Hooke's atom, between two solvable couplings

Two electrons in ℝ³ have H = ½(p₁² + p₂² + r₁² + r₂²) + V in oscillator units, with V = 10/r at distance r. In atomic units that is ω = 1/100. E is the lowest level with relative angular momentum 2 (a singlet) and an unexcited centre of mass.

Bounds are rounded outwards (lower ones down, upper ones up), and λ's fraction of the way between the solvable couplings is rounded down. Relative errors come from the printed numbers.

Write the state as f(r) times the free r² exp(−r²/4). On f, H = 5 + K + V, and means ⟨…⟩ have the weight r⁶ exp(−r²/2). Here Krᵏ = k rᵏ − k(k + 5) rᵏ⁻². With V = λ/r and ε = E − 5, f = Σcₖrᵏ needs k(k + 5)cₖ = λcₖ₋₁ + (k − 2 − ε)cₖ₋₂, with c₀ = 1.

To end at degree 3 the series needs ε = 3, and then c₁ = (1/6)λ, c₂ = −3/14 + (1/84)λ², c₃ = −(23/1008)λ + (1/2016)λ³ and c₄ = 1/168 − (5/5184)λ² + (1/72576)λ⁴. The largest zero of c₄, λ² = 35 + √793, λ ≈ 7.94734, gives the nodeless ground state f ≈ 1 + 1.325r + 0.5376r² + 0.06765r³.

To end at degree 4 the series needs ε = 4, and then c₁ = (1/6)λ, c₂ = −2/7 + (1/84)λ², c₃ = −(11/336)λ + (1/2016)λ³, c₄ = 1/63 − (19/12096)λ² + (1/72576)λ⁴ and c₅ = (7/7200)λ − (1/24192)λ³ + (1/3628800)λ⁵. The largest zero of c₅, λ² = 75 + √2097, λ ≈ 10.9906, gives likewise f ≈ 1 + 1.832r + 1.152r² + 0.2987r³ + 0.02718r⁴.

ε(λ) is concave, being a minimum of linear functions, and λ = 10 lies at least 0.67449 of the way from 7.94734 to 10.9906, so ε ≥ 3 + 0.67449 ≥ 3.6744. The two exact states, used as trial states, give the tangents 3 + 2.05266 × 0.33938 ≤ 3.6967 and 4 − 0.9906 × 0.31857 ≤ 3.6845, whose slopes are their means of 1/r. The chord can be rescaled. Give the first problem 0.33 of the relative kinetic energy and 0.31 of the trap, and the second the rest. They use 7.94734(0.33³ × 0.31)^¼ + 10.9906(0.67³ × 0.69)^¼ ≈ 10.0000 of λ, so ε ≥ (13/2)√(0.33 × 0.31) + (15/2)√(0.67 × 0.69) − 7/2 ≥ 3.6784.

At λ = 10 itself, take ε = 3.66, the best from a scan, and stop at degree 4, working with exact coefficients and rounding only for display:
f ≈ 1 + (5/3)r + 0.92905r² + (17/84)r³ + 0.013378r⁴
(K + V − 3.66)f ≈ 0.0002037r³ + 0.004548r⁴.
Both are positive, so Barta gives ε ≥ 3.66.
With 3.931 and degree 3:
f ≈ 1 + (5/3)r + 0.90969r² + 0.17550r³
(K + V − 3.931)f ≈ −0.001652r² − 0.1634r³.
Their signs differ everywhere, so the mean energy is lower and ε ≤ 3.931.

⟨Krᵏ⟩ = 0 and ⟨r⟩ = μ = (16/5)√(2/π) ≈ 2.553231 give ⟨r²⟩ = 7, ⟨r³⟩ = 8μ, ⟨r⁴⟩ = 63, ⟨r⁵⟩ = 80μ, ⟨r⁶⟩ = 693, ⟨r⁷⟩ = 960μ and ⟨r⁸⟩ = 9009. So Barta's unrounded f has ⟨f²⟩ ≈ 358.46, mean 3.66 + 0.0213892 and variance 7.52×10⁻⁵. The series ends at degree 5 with one change of sign at λ ≈ 8.371, where the second level is therefore at least 5, and it rises with λ, so Temple subtracts 7.52×10⁻⁵/(5 − 3.6813892).

Against the estimate ε ≈ 3.68134849 from 14 powers:
method | ε | relative error
chord | ≥ 3.6744 | 0.19%
rescaled chord | ≥ 3.6784 | 0.080%
series of degree 4 | ≥ 3.66 | 0.58%
Temple | ≥ 3.681332 | 0.00045%
better tangent | ≤ 3.6845 | 0.086%
series of degree 3 | ≤ 3.931 | 6.8%
mean of Barta's f | ≤ 3.681390 | 0.0011%
Hence 8.681332 ≤ E ≤ 8.681390.